The best order of 8 unequal ions in a quartic well

8 classical particles move on the x axis: 3 of kind A (charge q = 1, trap energy 0.25x⁴), 3 of kind B (charge q = 3, trap energy 0.75x⁴) and 2 of kind C (charge q = 9, trap energy 2.25x⁴). A pair at distance r adds qq′/r. Find the order in the ground state, and enclose its energy E₀.

Bounds, including the cost of other orders, are rounded outwards (lower ones down, upper ones up), and the closest rival's energy down and its slack up. Percentages come from the printed bounds.

In a fixed order each pair energy is convex in x′ − x, so it lies above its tangent at trial positions, a constant force qq′/r². The particles then decouple. With G the net force on one from the others, minimizing qx⁴/4 − Gx gives E ≥ E_trial − Σ [qx⁴/4 − Gx + ¾(G⁴/q)^(1/3)] for that whole order. Take AACBBBCA at −2.593, −2.238, −1.501, −0.554, 0.096, 0.742, 1.68, 2.504. For each later particle, a row gives the distance, the pair energy and the force on that particle.
A₁ | 0.355, 2.816901, 7.9349 | 1.092, 8.241758, 7.5474 | 2.039, 1.471309, 0.7216 | 2.689, 1.115656, 0.4149 | 3.335, 0.89955, 0.2697 | 4.273, 2.106249, 0.4929 | 5.097, 0.196194, 0.0385
A₂ | 0.737, 12.211669, 16.5694 | 1.684, 1.781473, 1.0579 | 2.334, 1.285347, 0.5507 | 2.98, 1.006711, 0.3378 | 3.918, 2.29709, 0.5863 | 4.742, 0.210881, 0.0445
C₃ | 0.947, 28.511088, 30.1067 | 1.597, 16.9067, 10.5865 | 2.243, 12.03745, 5.3667 | 3.181, 25.463691, 8.0049 | 4.005, 2.247191, 0.5611
B₄ | 0.65, 13.846154, 21.3018 | 1.296, 6.944444, 5.3584 | 2.234, 12.085944, 5.41 | 3.058, 0.981033, 0.3208
B₅ | 0.646, 13.931889, 21.5664 | 1.584, 17.045455, 10.761 | 2.408, 1.245847, 0.5174
B₆ | 0.938, 28.784648, 30.6873 | 1.762, 1.702611, 0.9663
C₇ | 0.824, 10.92233, 13.2553
particle | G | qx³ | slack
A₁ | −17.4199 | −17.4344 | 5.2×10⁻⁶
A₂ | −11.2117 | −11.2093 | 1.8×10⁻⁷
C₃ | −30.5091 | −30.4358 | 4.4×10⁻⁵
B₄ | −0.5048 | −0.5101 | 5.1×10⁻⁶
B₅ | 0.0091 | 0.0027 | 0.00018
B₆ | 1.2454 | 1.2256 | 4.0×10⁻⁵
C₇ | 42.6871 | 42.6747 | 1.0×10⁻⁶
A₈ | 15.7039 | 15.7001 | 3.8×10⁻⁷
The rows' pair energies sum to 16.847617 + 18.793171 + 85.16612 + 33.857575 + 32.223191 + 30.487259 + 10.92233, and the trap adds 57.044219. The minimum for AACBBBCA is therefore in [285.3412, 285.3415].

trial for AACBBBCA | lower | upper | gap/E₀
equal spacing 0.7 from −2.65, matched to the equilibrium | 137 | 298 | 56%
equilibrium rounded to 0.1 | 265 | 286 | 7.4%
equilibrium rounded to 0.01 | 285.03 | 285.35 | 0.11%
equilibrium rounded to 0.001 | 285.34120 | 285.34149 | 0.00010%

The closest rival, ACABBBCA, taken at −2.51, −1.69, −0.971, −0.505, 0.125, 0.761, 1.69, 2.511, has the unbalanced forces −0.002, −0.102, 0.081, −0.05, −0.005, 0.054, −0.01, −0.011, so it can't go below its energy less its slack, 285.579 − 0.003 = 285.576. Certifying all 280 orders (up to reflection) at their equilibria, in interval arithmetic, took 0.7 s. The table has the lowest 14 and the highest two.
rank | order | spacings | E, at least
1 | AACBBBCA | 0.35, 0.74, 0.95, 0.65, 0.65, 0.94, 0.82 | 285.34146
2 | ACABBBCA | 0.82, 0.72, 0.47, 0.63, 0.64, 0.93, 0.82 | 285.579
3 | ACBABBCA | 0.82, 0.92, 0.45, 0.45, 0.63, 0.93, 0.82 | 285.792
4 | AACBBACB | 0.36, 0.74, 0.95, 0.66, 0.49, 0.75, 0.95 | 285.940
5 | AACABBCB | 0.36, 0.74, 0.74, 0.48, 0.66, 0.97, 0.95 | 285.984
6 | ABCABBCA | 0.51, 0.91, 0.76, 0.49, 0.65, 0.94, 0.83 | 286.073
7 | AACBBCBA | 0.36, 0.74, 0.97, 0.68, 0.99, 0.92, 0.51 | 286.108
8 | ACABBACB | 0.82, 0.72, 0.47, 0.64, 0.48, 0.74, 0.94 | 286.129
9 | AACBABCB | 0.36, 0.74, 0.95, 0.47, 0.47, 0.96, 0.95 | 286.166
10 | ABCBBACA | 0.51, 0.91, 0.98, 0.66, 0.48, 0.73, 0.83 | 286.200
11 | ACBABACB | 0.82, 0.93, 0.46, 0.46, 0.47, 0.74, 0.94 | 286.331
12 | ABCBABCA | 0.51, 0.91, 0.97, 0.47, 0.47, 0.94, 0.83 | 286.35
13 | ACABABCB | 0.82, 0.72, 0.46, 0.45, 0.46, 0.95, 0.94 | 286.40
14 | ACBBAACB | 0.82, 0.93, 0.64, 0.45, 0.31, 0.72, 0.94 | 286.41
279 | BBAAABCC | 0.59, 0.39, 0.26, 0.27, 0.42, 0.96, 1.32 | 294.47
280 | BAAABBCC | 0.41, 0.26, 0.26, 0.40, 0.61, 0.98, 1.32 | 294.75
The first equilibrium's energy is at most 285.34147. So 285.34146 ≤ E₀ ≤ 285.34147, and the ground state is AACBBBCA. Any inequivalent order costs at least 0.23 more, about 0.081% of E₀.